Is Seidl's plan optimal for two particles with a Lorentzian repulsion?

On a continuous line, the unit cells from x = 0 to 10 have constant densities ρ = A 0.1, B 0.15, C 0.35, D 0.2, E 0.2, F 0.2, G 0.35, H 0.2, J 0.15, K 0.1. Pairs at distance d repel with w = 25/(d² + 25). V is the least mean repulsion of any plan, a joint distribution of the 2 positions with density ρ.

Bounds on V are rounded outwards (lower ones down, upper ones up) after allowing for numerical error, which can lower even a round value, and percentages come from the printed numbers. Numbers after “at least” are rounded down, and those after “within” up.

With ∫xρ = 9.85 and ∫x²ρ ≈ 61.167, the mean d² of a pair is at most 2(61.167 − 97.023/2) ≈ 25.31, which would need a fixed centre of mass. As w is falling and convex in d², V ≥ 0.496.

The running totals of ρ are 0.1, 0.25, 0.6, 0.8, 1, 1.2, 1.55, 1.75, 1.9, 2. Seidl's plan puts particles where they reach t and t + 1, for t uniform in (0, 1), moving linearly through
t | positions | repulsion, at the unrounded positions
0 | 0, 5 | 0.500
0.1 | 1, 5.5 | 0.552
0.2 | 1.67, 6 | 0.571
0.25 | 2, 6.14 | 0.593
0.55 | 2.86, 7 | 0.593
0.6 | 3, 7.25 | 0.581
0.75 | 3.75, 8 | 0.581
0.8 | 4, 8.33 | 0.571
0.9 | 4.5, 9 | 0.552
1 | 5, 10 | 0.500
Integrating over t gives V ≤ 0.5696987. The plan would be optimal if w were convex in d, but w is concave below d ≈ 2.89. The tangent at d = 5 stays under w down to 0, and using it on that stretch makes w convex and gives V ≥ 0.5649999. The two differ because neighbours come within 4.15.

A plan on cell centres becomes a continuous one, with the same distances, when all particles slide together across their cells. This one gives V ≤ 0.5714:
probability | cells | d | repulsion, rounded
0.1 | AF | 5 | 0.5000
0.1 | BF | 4 | 0.6098
0.05 | BG | 5 | 0.5000
0.3 | CG | 4 | 0.6098
0.05 | CH | 5 | 0.5000
0.15 | DH | 4 | 0.6098
0.05 | DJ | 5 | 0.5000
0.1 | EJ | 4 | 0.6098
0.1 | EK | 5 | 0.5000

For a lower bound, take any plan and round each coordinate up or down at random, independently and without bias, to a mesh of spacing h. That adds a variance of h²/6 on average, so if w″ ≤ κ the repulsion rises by at most κh²/6 for each pair. Here w″ peaks at d² = 25, and κ = 0.02 suffices. Whatever the plan, each cell's weight goes equally to its ends, giving node occupations m. So for any potential u on the nodes, the rounded plan costs at least the mesh bound, Σmu + min(repulsion − Σu), minimized over all their configurations. For h = 1, with an optimal u rounded:
x = 0, 1, 2, 3, 4, 5, 6, 7, 8, 9, 10: m = 0.05, 0.125, 0.25, 0.275, 0.2, 0.2, 0.275, 0.275, 0.175, 0.125, 0.05; u = 0, 0.0902, 0.1999, 0.3097, 0.4194, 0.5096, 0.429, 0.3193, 0.2095, 0.0998, 0.0096
Rounded down, Σmu is 0.58761 and the minimum is −0.01925, with particles at 3 and 7.

Finer meshes, with upper bounds from sliding plans across cells of side h (the best of which stands for V in gap/V), give
h | nodes | mesh bound | κh²/6, rounded up | V ≥ | V ≤ | gap/V | time
1 | 11 | 0.5683 | 0.0034 | 0.5649 | 0.5714 | 1.1% | 0.01 s
1/2 | 21 | 0.56789 | 0.00084 | 0.56705 | 0.56984 | 0.49% | 0.01 s
1/4 | 41 | 0.56847 | 0.00021 | 0.56826 | 0.56868 | 0.074% | 0.01 s
1/8 | 81 | 0.568498 | 0.000053 | 0.568445 | 0.568585 | 0.025% | 0.02 s
1/16 | 161 | 0.568517 | 0.000014 | 0.568503 | 0.568550 | 0.0083% | 0.05 s
1/32 | 321 | 0.5685278 | 0.0000033 | 0.5685245 | 0.5685300 | 0.00097% | 0.2 s

In the finest mesh plan, particles come as close as 0.031, and the centre of mass has variance 1.4, against 1.6 in Seidl's. A particle's mean distance to its nearest neighbour, by its cell, is (uncertified)
cell | A | B | C | D | E | F | G | H | J | K
Seidl's plan | 4.75 | 4.36 | 4.15 | 4.26 | 4.58 | 4.58 | 4.16 | 4.24 | 4.38 | 4.75
mesh plan | 4.97 | 4.53 | 4.29 | 4.50 | 3.85 | 3.85 | 4.32 | 4.42 | 4.59 | 4.97

The best of these bounds are 0.5685245 ≤ V ≤ 0.5685300, so Seidl's plan is too high by at least 0.20%. Changing the range in w = s/(d² + s), and taking the better of the mesh h = 1/16 and the bounds from Seidl's plan:
s | V ≥ | V ≤ | Seidl's plan | which is
2.25 | 0.1069 | 0.1070 | 0.1070 | optimal, as the tangent at d = 1.5 leaves w unchanged at all its distances
9 | 0.3233 | 0.3234 | 0.3234 | optimal, as the tangent at d = 3 leaves w unchanged at all its distances
64 | 0.7585 | 0.7586 | 0.7718 | too high by at least 1.7%
225 | 0.9070 | 0.9071 | 0.9223 | too high by at least 1.6%